Sums of squares for the J₁–J₂ XX chain

Each site n ∈ ℤ has a spin ½, with Pauli matrices Xₙ, Yₙ, Zₙ, and

H = Σₙ [XₙXₙ₊₁ + YₙYₙ₊₁ − 2 (XₙXₙ₊₂ + YₙYₙ₊₂)].

Bound the ground-state energy per site, e, by writing H as a constant plus squares.

Bounds are rounded outwards (lower ones down, upper ones up), but values after ≈ are rounded to the nearest. Gaps come from the printed numbers, unless stated otherwise.

Term by term, e ≥ −6. Anticommuting terms do better: (X₁X₂ + Y₂Y₃)² = 2 and (−2X₁X₃ − 2Y₃Y₅)² = 8, so e ≥ −√2 − √8 ≥ −4.243.

A square A†A has a nonnegative mean, and a Pauli string's lies in [−1, 1]. Write ≃ for equality once summed over translates.
A = 12 + 4Y₂Y₃ + 4X₃X₄ − 5Y₁Y₃ − 5X₃X₅ has A†A = 226 − 40Y₁Y₂ + 96Y₂Y₃ + 96X₃X₄ − 40X₄X₅ − 120Y₁Y₃ − 120X₃X₅ ≃ 226 + 56X₁X₂ + 56Y₁Y₂ − 120X₁X₃ − 120Y₁Y₃.
The summand of H is then ≃ (1/60) A†A − 113/30 + (1/15) X₁X₂ + (1/15) Y₁Y₂, so e ≥ −113/30 − 1/15 − 1/15 = −39/10 ≈ −3.9000.

A better choice:
B = 5 + 2Y₂Y₃ + 2X₃X₄ − 2Y₁Y₃ − 2X₃X₅ has B†B = 41 − 8Y₁Y₂ + 20Y₂Y₃ + 20X₃X₄ − 8X₄X₅ − 20Y₁Y₃ − 20X₃X₅ ≃ 41 + 12X₁X₂ + 12Y₁Y₂ − 20X₁X₃ − 20Y₁Y₃.
C = 9 + 3X₂X₃ + 3Y₃Y₄ − 4X₁X₃ − 4Y₃Y₅ has C†C = 131 − 24X₁X₂ + 54X₂X₃ + 54Y₃Y₄ − 24Y₄Y₅ − 72X₁X₃ − 72Y₃Y₅ ≃ 131 + 30X₁X₂ + 30Y₁Y₂ − 72X₁X₃ − 72Y₁Y₃.
The summand of H is then ≃ (1/22) B†B + (1/66) C†C − 127/33, so e ≥ −127/33 ≈ −3.8485.

Matrix-product states of bond dimension χ give e ≤ −3.272 (χ = 2), −3.403 (χ = 4), −3.416 (χ = 8), −3.418 (χ = 16) and −3.419 (χ = 32). From its unrounded means, the best has ⟨B†B⟩ = 4.68 and ⟨C†C⟩ = 14.28. With their weights these contribute 0.213 + 0.216 = 0.429, which up to rounding is its excess over −127/33. The best product state found has −3.000, which puts the correlation energy at about 0.419. Gaps to −3.419 below are fractions of that.

A semidefinite program finds the best squares built from all strings, of limited length, in a window of sites, with leftover terms of H bounded by their size:

most factors | most sites spanned | window | strings | e ≥ | gap | time
1 | 1 | 4 | 13 | −6 | 616% | 0.01 s
1 | 1 | 12 | 37 | −6 | 616% | 0.02 s
2 | 2 | 4 | 40 | −4.450 | 246% | 0.02 s
2 | 2 | 10 | 112 | −4.312 | 213% | 0.07 s
2 | 3 | 6 | 100 | −3.708 | 69% | 0.06 s
3 | 3 | 4 | 112 | −4.450 | 246% | 0.05 s
3 | 3 | 6 | 208 | −3.688 | 64% | 0.2 s
2 | 3 | 10 | 184 | −3.565 | 35% | 0.3 s
3 | 3 | 8 | 304 | −3.582 | 39% | 1 s
3 | 3 | 12 | 496 | −3.505 | 21% | 5 s
3 | 4 | 6 | 397 | −3.688 | 64% | 0.5 s
4 | 4 | 6 | 640 | −3.688 | 64% | 2 s

So −3.505 ≤ e ≤ −3.419. The lower bound comes from the row (3, 3, 12), by a separate certificate that is not printed. The row (2, 3, 10) falls from −3.565 to −3.586 when the squares may not use Zₙ anywhere, −3.586 without XₙYₙ₊₂, −3.586 without YₙXₙ₊₂, −3.584 without YₙXₙ₊₁ and −3.584 without XₙYₙ₊₁. Dropping Yₙ, Xₙ or ZₙXₙ₊₂ alone widens its unrounded gap by under 1%. Other strings, which it uses no more than these, were not tested.

uncertified mean | best row's optimum | trial state
XₙXₙ₊₁ | −0.527 | −0.576
YₙYₙ₊₁ | −0.527 | −0.488
XₙXₙ₊₂ | 0.613 | 0.631
YₙYₙ₊₂ | 0.613 | 0.547